Envelope bounds from Coulomb and oscillator tangents

(a) A particle in three dimensions has H = −∇² + V with V = r + √(r² + 1) (ħ²/2m = 1). E(n, ℓ) is the level with n radial nodes and angular momentum ℓ. Enclose E(0, 0), E(0, 1) and E(0, 8).
(b) As in (a), with V = r + √(r² + 16).

Bounds are rounded outwards (lower ones down, upper ones up). Percentage gaps come from the rounded numbers as printed.

(a) Here V′ = 1 + r/√(r² + 1), and
  (r²V′)′ = r²(2r² + 3)/(r² + 1)^(3/2) + 2r ≥ 0
  (V′/r)′ = −r/(r² + 1)^(3/2) − 1/r² ≤ 0
So V is convex in −1/r and concave in r². It lies above each tangent A − Z/r, with levels A − Z²/(2n + 2ℓ + 2)², and below each tangent B + ω²r², with levels B + ω(4n + 2ℓ + 3).

E(0, 0). The best Coulomb contact solves r³V′ = 2, near r = 1.05. At r = 1, Z = r²V′ = 1 + √2/2 and A = V + rV′ = 2 + 3√2/2, so E ≥ 2 + 3√2/2 − (1/2 + √2/4)² > 3.39. For the oscillator r³V′ = 9/2 near 1.36. At r = 3/2, ω² = V′/(2r) = 1/3 + √13/13 and B = V − rV′/2 = 3/4 + 17√13/52, so E ≤ 3/4 + 17√13/52 + 3√(1/3 + √13/13) < 4.28.

E(0, 1). The best Coulomb contact solves r³V′ = 8, near r = 1.63. At r = 5/3, Z = r²V′ = 25/9 + 125√34/306 and A = V + rV′ = 10/3 + 59√34/102, so E ≥ 10/3 + 59√34/102 − (25/36 + 125√34/1224)² > 5.04. For the oscillator r³V′ = 25/2 near 1.88. At r = 2, ω² = V′/(2r) = 1/4 + √5/10 and B = V − rV′/2 = 1 + 3√5/5, so E ≤ 1 + 3√5/5 + 5√(1/4 + √5/10) < 5.79.

E(0, 8). The best Coulomb contact solves r³V′ = 162, near r = 4.35. At r = 13/3, Z = r²V′ = 169/9 + 2197√178/1602 and A = V + rV′ = 26/3 + 347√178/534, so E ≥ 26/3 + 347√178/534 − (169/162 + 2197√178/28836)² > 13.09. For the oscillator r³V′ = 361/2 near 4.50. At r = 9/2, ω² = V′/(2r) = 1/9 + √85/85 and B = V − rV′/2 = 9/4 + 89√85/340, so E ≤ 9/4 + 89√85/340 + 19√(1/9 + √85/85) < 13.57.

The bounds, and their gap as a share of the state's kinetic energy, are
level | lower | upper | numerical (uncertified) | kinetic energy (uncertified) | gap
E(0, 0) | 3.39 | 4.28 | 4.098 | 1.15 | 77%
E(0, 1) | 5.04 | 5.79 | 5.618 | 1.70 | 44%
E(0, 8) | 13.09 | 13.57 | 13.445 | 4.41 | 11%

(b) Here V′ = 1 + r/√(r² + 16), and
  (r²V′)′ = 2r²(r² + 24)/(r² + 16)^(3/2) + 2r ≥ 0
  (V′/r)′ = −r/(r² + 16)^(3/2) − 1/r² ≤ 0
So V is convex in −1/r and concave in r².

E(0, 0). The best Coulomb contact solves r³V′ = 2, near r = 1.16. At r = 5/4, Z = r²V′ = 25/16 + 125√281/4496 and A = V + rV′ = 5/2 + 153√281/562, so E ≥ 5/2 + 153√281/562 − (25/32 + 125√281/8992)² > 6.03. For the oscillator r³V′ = 9/2 near 1.49. At r = 3/2, ω² = V′/(2r) = 1/3 + √73/73 and B = V − rV′/2 = 3/4 + 137√73/292, so E ≤ 3/4 + 137√73/292 + 3√(1/3 + √73/73) < 6.78.

E(0, 1). The best Coulomb contact solves r³V′ = 8, near r = 1.78. At r = 7/4, Z = r²V′ = 49/16 + 343√305/4880 and A = V + rV′ = 7/2 + 177√305/610, so E ≥ 7/2 + 177√305/610 − (49/64 + 343√305/19520)² > 7.41. For the oscillator r³V′ = 25/2 near 2.05. At r = 2, ω² = V′/(2r) = 1/4 + √5/20 and B = V − rV′/2 = 1 + 9√5/5, so E ≤ 1 + 9√5/5 + 5√(1/4 + √5/20) < 8.04.

E(0, 8). The best Coulomb contact solves r³V′ = 162, near r = 4.52. At r = 9/2, Z = r²V′ = 81/4 + 729√145/580 and A = V + rV′ = 9 + 113√145/145, so E ≥ 9 + 113√145/145 − (9/8 + 81√145/1160)² > 14.51. For the oscillator r³V′ = 361/2 near 4.68. At r = 9/2, ω² = V′/(2r) = 1/9 + √145/145 and B = V − rV′/2 = 9/4 + 209√145/580, so E ≤ 9/4 + 209√145/580 + 19√(1/9 + √145/145) < 14.97.

The bounds, and their gap as a share of the state's kinetic energy, are
level | lower | upper | numerical (uncertified) | kinetic energy (uncertified) | gap
E(0, 0) | 6.03 | 6.78 | 6.643 | 0.964 | 78%
E(0, 1) | 7.41 | 8.04 | 7.918 | 1.45 | 43%
E(0, 8) | 14.51 | 14.97 | 14.865 | 4.08 | 11%